Rotating before bounding: seven Pauli strings on two qubits

Each site has a spin ½ with Pauli matrices X, Y, Z, and a string is a product of these. Enclose the lowest eigenvalue E₀ of
  (a) H = X₁ + X₁X₂ − Y₁X₂ + X₁Z₂ + Z₁Z₂ + Y₁Z₂ + X₁Y₂
  (b) H = X₁ − X₁X₂ + Y₁X₂ − X₁Z₂ + Z₁Z₂ + Y₁Z₂ − X₁Y₂
  (c) H = −2X₁ + 2X₁X₂ − Y₁X₂ + 2X₁Z₂ − 2Z₁Z₂ − 3Y₁Z₂ − X₁Y₂

Bounds, including intermediate ones, are rounded outwards (lower ones down, upper ones up). Percentages come from the rounded numbers as printed.

(a) A sum Σ aP of mutually anticommuting strings squares to Σ a², so it is at least −√(Σ a²). Splitting the terms into such groups,
  X₁ − Y₁X₂ + Y₁Z₂ ≥ −√(1 + 1 + 1) = −√3
  X₁X₂ + X₁Z₂ + X₁Y₂ ≥ −√(1 + 1 + 1) = −√3
  Z₁Z₂ ≥ −1
and E₀ ≥ −1 − 2√3 ≥ −4.4642.

A unitary U = exp(iθG/2) keeps the spectrum but changes this bound, so G and θ can be chosen to improve it. A string P that anticommutes with G becomes U†PU = cP + i·sPG, where c = cos θ and s = sin θ. G = Y₁Z₂ with c = 0.6, s = −0.8 sends
  X₁ → 0.6X₁ + 0.8Z₁Z₂, −Y₁X₂ → −0.6Y₁X₂ + 0.8Y₂, X₁Z₂ → 0.6X₁Z₂ + 0.8Z₁, Z₁Z₂ → 0.6Z₁Z₂ − 0.8X₁
and gives H′ = −0.2X₁ + 1.4Z₁Z₂ + X₁X₂ − 0.6Y₁X₂ + 0.8Y₂ + 0.6X₁Z₂ + 0.8Z₁ + Y₁Z₂ + X₁Y₂.
G = Z₁ with c = 0.96, s = 0.28 sends
  −0.2X₁ → −0.192X₁ − 0.056Y₁, X₁X₂ → 0.96X₁X₂ + 0.28Y₁X₂, −0.6Y₁X₂ → −0.576Y₁X₂ + 0.168X₁X₂, 0.6X₁Z₂ → 0.576X₁Z₂ + 0.168Y₁Z₂, Y₁Z₂ → 0.96Y₁Z₂ − 0.28X₁Z₂, X₁Y₂ → 0.96X₁Y₂ + 0.28Y₁Y₂
and gives H″ = −0.192X₁ − 0.056Y₁ + 1.4Z₁Z₂ + 1.128X₁X₂ − 0.296Y₁X₂ + 0.8Y₂ + 0.296X₁Z₂ + 1.128Y₁Z₂ + 0.8Z₁ + 0.96X₁Y₂ + 0.28Y₁Y₂.

Grouping again,
  −0.192X₁ − 0.296Y₁X₂ + 0.28Y₁Y₂ ≥ −0.451
  0.8Z₁ − 0.056Y₁ + 1.128X₁X₂ + 0.96X₁Y₂ ≥ −1.685
  0.296X₁Z₂ + 1.4Z₁Z₂ + 1.128Y₁Z₂ + 0.8Y₂ ≥ −1.99
so E₀ ≥ −4.126.

For an upper bound, use the original H and take the state (unnormalized, with Z = 1 on ↑):
  (3 − 2i)|↑↑⟩ + (3 + 5i)|↑↓⟩ − 7|↓↑⟩ + (−2 + i)|↓↓⟩ on sites 1 and 2, with ⟨X₁⟩ = −44/101, ⟨X₁X₂⟩ = −58/101, ⟨X₁Y₂⟩ = −72/101, ⟨X₁Z₂⟩ = −40/101, ⟨Y₁X₂⟩ = 68/101, ⟨Y₁Z₂⟩ = −54/101, ⟨Z₁Z₂⟩ = −65/101
This gives ⟨H⟩ = −44/101 − 58/101 − 68/101 − 40/101 − 65/101 − 54/101 − 72/101 = −401/101 ≤ −3.9702.

Hence −4.126 ≤ E₀ ≤ −3.9702, a gap of 3.9% of the trial energy's depth below the spectrum's mean (at 0). Numerically (uncertified) E₀ ≈ −3.9926, so the lower bound has 86% of the slack.

(b) Grouping the terms,
  X₁ + Y₁X₂ + Y₁Z₂ ≥ −√(1 + 1 + 1) = −√3
  −X₁X₂ − X₁Z₂ − X₁Y₂ ≥ −√(1 + 1 + 1) = −√3
  Z₁Z₂ ≥ −1
and E₀ ≥ −1 − 2√3 ≥ −4.4642.

G = Z₁ with c = 0.6, s = −0.8 sends
  X₁ → 0.6X₁ − 0.8Y₁, −X₁X₂ → −0.6X₁X₂ + 0.8Y₁X₂, Y₁X₂ → 0.6Y₁X₂ + 0.8X₁X₂, −X₁Z₂ → −0.6X₁Z₂ + 0.8Y₁Z₂, Y₁Z₂ → 0.6Y₁Z₂ + 0.8X₁Z₂, −X₁Y₂ → −0.6X₁Y₂ + 0.8Y₁Y₂
and gives H′ = 0.6X₁ − 0.8Y₁ + 0.2X₁X₂ + 1.4Y₁X₂ + 0.2X₁Z₂ + 1.4Y₁Z₂ + Z₁Z₂ − 0.6X₁Y₂ + 0.8Y₁Y₂.
G = X₁Z₂ with c = 0.6, s = −0.8 sends
  −0.8Y₁ → −0.48Y₁ + 0.64Z₁Z₂, 0.2X₁X₂ → 0.12X₁X₂ − 0.16Y₂, 1.4Y₁Z₂ → 0.84Y₁Z₂ − 1.12Z₁, Z₁Z₂ → 0.6Z₁Z₂ + 0.8Y₁, −0.6X₁Y₂ → −0.36X₁Y₂ − 0.48X₂
and gives H″ = 0.6X₁ + 0.32Y₁ + 1.24Z₁Z₂ + 0.12X₁X₂ − 0.16Y₂ + 1.4Y₁X₂ + 0.2X₁Z₂ + 0.84Y₁Z₂ − 1.12Z₁ − 0.36X₁Y₂ − 0.48X₂ + 0.8Y₁Y₂.

Grouping again,
  0.6X₁ − 1.12Z₁ + 1.4Y₁X₂ + 0.84Y₁Z₂ + 0.8Y₁Y₂ ≥ −2.219
  0.32Y₁ + 0.12X₁X₂ − 0.36X₁Y₂ ≥ −0.497
  −0.48X₂ + 0.2X₁Z₂ + 1.24Z₁Z₂ − 0.16Y₂ ≥ −1.355
so E₀ ≥ −4.071.

For an upper bound, use the original H and take the state:
  i|↑↑⟩ + 7|↑↓⟩ + (3 − 5i)|↓↑⟩ + (−3 + 2i)|↓↓⟩ on sites 1 and 2, with ⟨X₁⟩ = −52/97, ⟨X₁X₂⟩ = 46/97, ⟨X₁Y₂⟩ = 76/97, ⟨X₁Z₂⟩ = 32/97, ⟨Y₁X₂⟩ = −64/97, ⟨Y₁Z₂⟩ = −34/97, ⟨Z₁Z₂⟩ = −69/97
This gives ⟨H⟩ = −52/97 − 46/97 − 64/97 − 32/97 − 69/97 − 34/97 − 76/97 = −373/97 ≤ −3.8453.

Hence −4.071 ≤ E₀ ≤ −3.8453, a gap of 5.9% of the trial energy's depth below the spectrum's mean (at 0). Numerically E₀ ≈ −3.8642, so the lower bound has 92% of the slack.

(c) Grouping the terms,
  −2X₁ − 2Z₁Z₂ − 3Y₁Z₂ ≥ −√(4 + 4 + 9) = −√17
  2X₁X₂ + 2X₁Z₂ − X₁Y₂ ≥ −√(4 + 4 + 1) = −3
  −Y₁X₂ ≥ −1
and E₀ ≥ −4 − √17 ≥ −8.1232.

G = X₁ with c = 0.6, s = 0.8 sends
  −Y₁X₂ → −0.6Y₁X₂ − 0.8Z₁X₂, −2Z₁Z₂ → −1.2Z₁Z₂ + 1.6Y₁Z₂, −3Y₁Z₂ → −1.8Y₁Z₂ − 2.4Z₁Z₂
and gives H′ = −2X₁ + 2X₁X₂ − 0.6Y₁X₂ − 0.8Z₁X₂ + 2X₁Z₂ − 3.6Z₁Z₂ − 0.2Y₁Z₂ − X₁Y₂.
G = Y₁ with c = 0.6, s = −0.8 sends
  −2X₁ → −1.2X₁ − 1.6Z₁, 2X₁X₂ → 1.2X₁X₂ + 1.6Z₁X₂, −0.8Z₁X₂ → −0.48Z₁X₂ + 0.64X₁X₂, 2X₁Z₂ → 1.2X₁Z₂ + 1.6Z₁Z₂, −3.6Z₁Z₂ → −2.16Z₁Z₂ + 2.88X₁Z₂, −X₁Y₂ → −0.6X₁Y₂ − 0.8Z₁Y₂
and gives H″ = −1.2X₁ − 1.6Z₁ + 1.84X₁X₂ + 1.12Z₁X₂ − 0.6Y₁X₂ + 4.08X₁Z₂ − 0.56Z₁Z₂ − 0.2Y₁Z₂ − 0.6X₁Y₂ − 0.8Z₁Y₂.

Grouping again,
  −1.2X₁ + 1.12Z₁X₂ − 0.56Z₁Z₂ − 0.8Z₁Y₂ ≥ −1.91
  −1.6Z₁ + 1.84X₁X₂ + 4.08X₁Z₂ − 0.6X₁Y₂ ≥ −4.791
  −0.6Y₁X₂ − 0.2Y₁Z₂ ≥ −0.633
so E₀ ≥ −7.334.

For an upper bound, use the original H and take the state:
  (4 + 3i)|↑↑⟩ + (−3 − 3i)|↑↓⟩ + 2i|↓↑⟩ − 7|↓↓⟩ on sites 1 and 2, with ⟨X₁⟩ = ⟨X₁Y₂⟩ = 9/16, ⟨X₁X₂⟩ = −17/24, ⟨X₁Z₂⟩ = −5/16, ⟨Y₁X₂⟩ = 5/16, ⟨Y₁Z₂⟩ = 29/48, ⟨Z₁Z₂⟩ = 13/24
This gives ⟨H⟩ = −2·(9/16) + 2·(−17/24) − 5/16 + 2·(−5/16) − 2·(13/24) − 3·(29/48) − 9/16 = −111/16 = −6.9375.

Hence −7.334 ≤ E₀ ≤ −6.9375, a gap of 5.7% of the trial energy's depth below the spectrum's mean (at 0). Numerically E₀ ≈ −6.9524, so the lower bound has 96% of the slack.